Proving the ground-state spin of a six-site cluster with 10 bonds as a hopping varies

The six sites have one orbital each, and the 10 bonds are 1–2–3–4–5–6, 1–4, 1–6, 2–4, 2–5 and 3–6. The Hamiltonian is H = −t Σ hᵢⱼ + U Σ nᵢ↑nᵢ↓ + V Σ (nᵢ − 1)(nⱼ − 1), where hᵢⱼ = Σσ (c†ᵢσ cⱼσ + h.c.) hops along a bond. Here t = −1, U = 4 and V = 2 on the bonds, so energies are in units of |t|.

Let H(λ) be this Hamiltonian with the hopping on 2–4 multiplied by λ. E(S) is the finite model's lowest energy with four electrons and total spin S. Which spin is lowest at each point of 0.2 ≤ λ ≤ 0.8?

Lower bounds are rounded down (after a tiny safety margin that can shift even round values), intervals where the spin is proved are rounded inwards, and those that contain a crossing outwards. Percentages come from the printed intervals.

Values on a grid prove nothing in between, but each E is a minimum of functions linear in λ, and so is concave. It therefore lies above the chord through any two lower bounds, between their points, and below the straight line ⟨H(λ)⟩ of any one trial state, whose slope is that state's hopping energy on the scaled bonds per unit λ. The lower bounds below come from verified Cholesky factorizations (the numbers of multiplets are 105 for S = 0 and 105 for S = 1; 0.05 s in all), and the lines from the lowest state at each point, rounded upwards.

λ | E(0) ≥ | line above E(0) | E(1) ≥ | line above E(1) | other spins ≥
0.2 | −5.4036 | −5.478 + 0.3726λ | −5.8305 | −5.8767 + 0.232λ | −2.3181
0.52 | −5.7392 | −5.0574 − 1.3109λ | −5.7652 | −5.8569 + 0.1766λ | −2.5725
0.537 | −5.7616 | −5.0506 − 1.3239λ | −5.7622 | −5.8554 + 0.1737λ | −2.5862
0.8 | −6.1302 | −4.9593 − 1.4634λ | −5.7223 | −5.8261 + 0.13λ | −2.8001

The lines above E(1) from λ = 0.2 and 0.52 meet at λ ≈ 0.3574, at a height of −5.7938. The nearest rival chord, under E(0), is at −5.5687 there and clears both ends too, so S = 1 on that whole interval. Between λ = 0.8 and 0.537, the chord under E(1) minus the line −4.9593 − 1.4634λ above E(0) goes from 0.40772 to −0.0170542, which gives S = 0 from 0.8 down to 0.548. The points were chosen one at a time, each near the middle of a long stretch that was still open. Using every interval's chords and the lines from its two ends, they decide this much:

point added | proved | share of the range left open
0.2 and 0.8 | S = 1 on (0.2, 0.495); S = 0 on (0.552, 0.8) | 9.5%
0.52 | S = 1 on (0.2, 0.5364); S = 0 on (0.5379, 0.8) | 0.25%
0.537 | S = 1 on (0.2, 0.53733); S = 0 on (0.53746, 0.8) | 0.022%

The triplet and the singlet cross somewhere in 0.53733 ≤ λ ≤ 0.53746. At λ = 0.537 their lines' slopes are 0.1737 and −1.3239, so raising λ favours the singlet.